A ladder of bounds on the lowest ¹Σ⁺, ³Σ⁺ and ³Π levels of BH₃⁶⁺ (line, R = 2 bohr)

Two electrons move in the continuum around fixed nuclei: H(1), B, H(2) and H(3) lie on a line in that order, with spacing R, where R = 2. In atomic units Ĥ = h₁ + h₂ + 1/r₁₂, with h = −∇²/2 − 1/r_H(1) − 5/r_B − 1/r_H(2) − 1/r_H(3). Energies omit the nuclear repulsion, 1/2 + 2·5/2 + 1/4 + 5/4 + 1/6 ≈ 7.167. The point group is C∞v, of whose rotations about the z axis only multiples of 45° are used to sort the states. In each of the sectors ¹Σ⁺ (totally symmetric), ³Σ⁺ and ³Π (transforming like x), the levels are E₀ ≤ E₁ ≤ …, with each multiplet counted once. Enclose E₀.

Bounds are rounded outwards (lower ones and ρ down, upper ones up). Percentage gaps come from the printed numbers.

The simplest bound unites the centres. With the hydrogen-like g_A = −∇²/2 − 8/r_A, h = (1/8)g_H(1) + (5/8)g_B + (1/8)g_H(2) + (1/8)g_H(3), so dropping the repulsion and filling each g's shells gives at least −64 for singlets (1s²) and −40 for triplets (1s 2s). The states of h below −1.43 are counted by the eigenvalues above 1 of its Birman–Schwinger kernel. Expanding that in 2024 Sturmians, with a bound on the rest, shows that eigenvalue number 32 is at most 0.985, so there are only 31: 11×σ + 6×π + 3×δ + φ. Gaussian orbitals |i⟩ approximate those, and 7×σ + 3×π + δ more allow for correlation. Bounds on their residuals prove h ≥ Σ eᵢ|i⟩⟨i| − 1.43(1 − P), where P projects on all 46. These are the main ones used below, with their radius about the centre of charge, their mean inverse distance from each kind of centre (which shows where they sit) and their e:

orbital | √⟨r²⟩ | ⟨1/r_H(1)⟩ | ⟨1/r_B⟩ | ⟨1/r_H(2)⟩ | ⟨1/r_H(3)⟩ | e
1σ | 0.608 | 0.50 | 5.01 | 0.50 | 0.25 | −13.767
2σ | 1.09 | 0.45 | 1.18 | 0.73 | 0.29 | −4.541
3σ | 1.54 | 0.66 | 1.23 | 0.42 | 0.23 | −4.394
1π | 1.17 | 0.47 | 1.27 | 0.48 | 0.25 | −4.318
4σ | 1.9 | 0.33 | 0.65 | 1.21 | 0.48 | −3.170
5σ | 2.5 | 1.18 | 0.67 | 0.35 | 0.22 | −2.870
2π | 2.0 | 0.41 | 0.60 | 0.56 | 0.30 | −2.599
3π | 2.5 | 0.45 | 0.63 | 0.36 | 0.22 | −2.364
4π | 2.8 | 0.33 | 0.41 | 0.47 | 0.37 | −1.852

¹Σ⁺ has 18·19/2 (σ⊗σ) + 9·10/2 (π⊗π) + 4·5/2 (δ⊗δ) + 1·2/2 (φ⊗φ) = 227 configurations. ³Σ⁺ has 18·17/2 (σ⊗σ) + 9·8/2 (π⊗π) + 4·3/2 (δ⊗δ) = 195 configurations. ³Π has 18·9 (σ⊗π) + 9·4 (π⊗δ) + 4·1 (δ⊗φ) = 202 configurations. Without repulsion a configuration has its bare energy, the sum of its e. A state with an electron outside P is only known to lie above −13.767 − 1.43 = −15.197, a ceiling on every bound from these orbitals. Bazley's projection restores part of the repulsion: by Cauchy–Schwarz, 1/r₁₂ is at least the operator that is (Q r₁₂ Q)⁻¹ on a set Q of configurations and 0 elsewhere, so that replacement lowers every level.

Alone in Q, a configuration is lifted by 1/⟨r₁₂⟩, which is less than its true ⟨1/r₁₂⟩, while the others stay at their bare energies. The lowest few are:

sector | configuration | bare | ⟨r₁₂⟩ | bare + 1/⟨r₁₂⟩ | ⟨1/r₁₂⟩
¹Σ⁺ | (1σ)² | −13.767 − 13.767 = −27.534 | 0.4370 | −25.25 | 3.13
¹Σ⁺ | 1σ 2σ | −13.767 − 4.541 = −18.308 | 1.117 | −17.41 | 1.21
¹Σ⁺ | 1σ 3σ | −13.767 − 4.394 = −18.161 | 1.226 | −17.35 | 1.16
¹Σ⁺ | 1σ 4σ | −13.767 − 3.170 = −16.937 | 2.100 | −16.46 | 0.637
³Σ⁺ | 1σ 2σ | −13.767 − 4.541 = −18.308 | 1.163 | −17.45 | 1.05
³Σ⁺ | 1σ 3σ | −13.767 − 4.394 = −18.161 | 1.248 | −17.36 | 0.951
³Σ⁺ | 1σ 4σ | −13.767 − 3.170 = −16.937 | 2.107 | −16.46 | 0.590
³Σ⁺ | 1σ 5σ | −13.767 − 2.870 = −16.637 | 2.029 | −16.14 | 0.626
³Π | 1σ 1π | −13.767 − 4.318 = −18.085 | 1.056 | −17.14 | 1.15
³Π | 1σ 2π | −13.767 − 2.599 = −16.366 | 1.955 | −15.85 | 0.598
³Π | 1σ 3π | −13.767 − 2.364 = −16.131 | 2.233 | −15.68 | 0.585
³Π | 1σ 4π | −13.767 − 1.852 = −15.619 | 2.865 | −15.27 | 0.409

With Q made of all configurations of the lowest orbitals (51 s in all), each sector's first two levels are bounded as follows:

orbitals | size of Q in ¹Σ⁺ | E₀ ≥ | E₁ ≥ | size of Q in ³Σ⁺ | E₀ ≥ | E₁ ≥ | size of Q in ³Π | E₀ ≥ | E₁ ≥
1 | 1 | −25.246 | −18.308 | 0 | −18.308 | −18.161 | 0 | −18.085 | −16.366
2 | 3 | −25.237 | −18.161 | 1 | −18.161 | −17.448 | 0 | −18.085 | −16.366
3 | 6 | −25.185 | −17.421 | 3 | −17.459 | −17.341 | 0 | −18.085 | −16.366
5 | 7 | −25.181 | −17.419 | 3 | −17.459 | −17.341 | 3 | −17.133 | −16.366
7 | 16 | −25.168 | −17.388 | 10 | −17.435 | −17.320 | 5 | −17.132 | −16.366
12 | 25 | −25.161 | −17.385 | 16 | −17.431 | −17.307 | 14 | −17.128 | −16.131
18 | 47 | −25.148 | −17.371 | 34 | −17.420 | −17.303 | 36 | −17.095 | −15.848
31 | 94 | −25.140 | −17.364 | 73 | −17.415 | −17.296 | 87 | −17.086 | −15.834
37 | 155 | −25.072 | −17.335 | 129 | −17.394 | −17.272 | 129 | −17.059 | −15.826
46 | 227 | −24.757 | −17.289 | 195 | −17.370 | −17.246 | 202 | −17.019 | −15.816

For a normalized ψ of K symmetrized correlated Gaussians, λ = ⟨Ĥ⟩ is an upper bound and r = (Ĥ − λ)ψ is the residual. If λ < ρ ≤ E₁, then (Ĥ − E₀)(Ĥ − ρ) ≥ 0, which gives Temple's E₀ ≥ λ − ‖r‖²/(ρ − λ). Even with half its kinetic energy, h is certified to stay above −30. So with T the electrons' kinetic energy and any s > 0, Ĥ + c ≥ (T + s)/2 for c = 60 + s/2. Dividing the product by Ĥ + c discounts the residual's short wavelengths, and gives the weighted bound E₀ ≥ λ − μ(ρ + c)/(ρ − λ) for a certified μ ≥ 2⟨r|(T + s)⁻¹|r⟩. Both norms are rounded up far enough to cover the rounding of λ.

¹Σ⁺ has ρ = −17.289, s = 20 and c = 70:

K | λ | ‖r‖² | μ | Temple's bound | weighted bound | seconds
2 | −24.005 | 299 | 1.10 | −68.6 | −32.639 | 0.1
4 | −24.413 | 187 | 0.260 | −50.7 | −26.337 | 0.2
8 | −24.518 | 97.7 | 0.0329 | −38.1 | −24.758 | 0.4
16 | −24.5301 | 32.1 | 0.00235 | −28.97 | −24.5473 | 0.9
32 | −24.53107 | 12.3 | 0.000157 | −26.23 | −24.53222 | 2.5
64 | −24.5311323 | 4.85 | 9.39×10⁻⁶ | −25.201 | −24.5312007 | 6.3
128 | −24.5311352 | 3.13 | 1.55×10⁻⁶ | −24.964 | −24.5311465 | 19

In the last row ρ − λ = 7.2421352, so the weighted bound subtracts 1.55×10⁻⁶·52.711/7.2421352 ≤ 0.0000113.

³Σ⁺ has ρ = −17.246, s = 20 and c = 70:

K | λ | ‖r‖² | μ | Temple's bound | weighted bound | seconds
4 | −17.219 | 88.0 | 0.0785 | no bound | no bound | 0.2
8 | −17.288 | 61.2 | 0.0634 | −1474.5 | −96.922 | 0.5
16 | −17.332 | 46.5 | 0.0201 | −558.1 | −29.662 | 1
32 | −17.344 | 26.9 | 0.00416 | −291.9 | −19.584 | 2.5
64 | −17.345 | 9.98 | 0.000432 | −118.2 | −17.576 | 6.3
128 | −17.3460 | 4.32 | 3.68×10⁻⁵ | −60.6 | −17.3655 | 18
256 | −17.34607 | 2.58 | 7.60×10⁻⁶ | −43.2 | −17.35008 | 61

In the last row ρ − λ = 0.10007, so the weighted bound subtracts 7.60×10⁻⁶·52.754/0.10007 ≤ 0.00401.

³Π has ρ = −15.816, s = 20 and c = 70 (its Gaussians also reach ³Φ, which Bazley's bound puts above −15.197):

K | λ | ‖r‖² | μ | Temple's bound | weighted bound | seconds
4 | −16.856 | 128 | 0.228 | −140.0 | −28.735 | 0.4
8 | −16.970 | 70.5 | 0.0380 | −78.1 | −18.755 | 0.8
16 | −16.988 | 29.0 | 0.00611 | −41.8 | −17.271 | 1.7
32 | −16.9916 | 14.6 | 0.000804 | −29.5 | −17.0287 | 4.0
64 | −16.99198 | 4.40 | 0.000160 | −20.74 | −16.99936 | 10
128 | −16.99203 | 3.89 | 4.02×10⁻⁵ | −20.30 | −16.99389 | 28
256 | −16.992047 | 2.89 | 9.77×10⁻⁶ | −19.45 | −16.992498 | 110

In the last row ρ − λ = 1.176047, so the weighted bound subtracts 9.77×10⁻⁶·54.184/1.176047 ≤ 0.000451.

Here are the lower bounds together. In brackets is each one's gap to the best upper bound, relative to the ionization energy (the ion's ground energy, from a separate trial function, less this level's upper bound: −13.750 + 24.531 = 10.781 for ¹Σ⁺, −13.750 + 17.346 = 3.596 for ³Σ⁺, −13.750 + 16.992 = 3.242 for ³Π).

method | ¹Σ⁺ | ³Σ⁺ | ³Π
united centres | −64 (366%) | −40 (630%) | −40 (710%)
bare | −27.534 (28%) | −18.308 (27%) | −18.085 (34%)
Bazley, one configuration | −25.246 (6.6%) | −18.161 (23%) | −17.138 (4.5%)
Bazley, 46 orbitals | −24.757 (2.1%) | −17.370 (0.67%) | −17.019 (0.83%)
Temple | −24.964 (4.0%) | −43.2 (719%) | −19.45 (76%)
weighted | −24.5311465 (0.00010%) | −17.35008 (0.11%) | −16.992498 (0.014%)
E₀ ∈ | [−24.5311465, −24.5311352] | [−17.35008, −17.34607] | [−16.992498, −16.992047]

³Σ⁺ − ¹Σ⁺ is in [7.1810552, 7.1850765], and the first row whose bound on ³Σ⁺ proves that order is "bare". ³Π − ¹Σ⁺ is in [7.5386372, 7.5390995], and the first row whose bound on ³Π proves that order is "bare". Adding at least 7.166 for the centres puts ¹Σ⁺ above −17.366, at least 4.606 above separated ground-state B³⁺ + H⁺ + H⁺ + H⁺ (at most −(5 − 5/16)² ≤ −21.972, by a screened 1s² trial function). Adding at least 7.166 for the centres puts ³Σ⁺ above −10.185, at least 2.815 above separated ground-state B⁴⁺ + H + H⁺ + H⁺ (−25/2 − 1/2 = −13). The lowest triplet is ³Σ⁺, as the same methods give ³Π ≥ −16.992498, ³Δ ≥ −15.601 and at least −15.197 in every other sector. The last trial functions have these means, which are not bounds (Σ runs over the electrons, and equivalent centres are averaged):

state | kinetic energy | r₁₂ | 1/r₁₂ | Σ1/r_H(1) | Σ1/r_B | Σ1/r_H(2) | Σ1/r_H(3)
¹Σ⁺ | 22.030 | 0.482 | 2.815 | 1.000 | 9.375 | 1.000 | 0.500
³Σ⁺ | 14.426 | 1.44 | 0.839 | 0.836 | 5.957 | 1.406 | 0.586
³Π | 14.719 | 1.22 | 0.999 | 0.959 | 6.057 | 0.971 | 0.498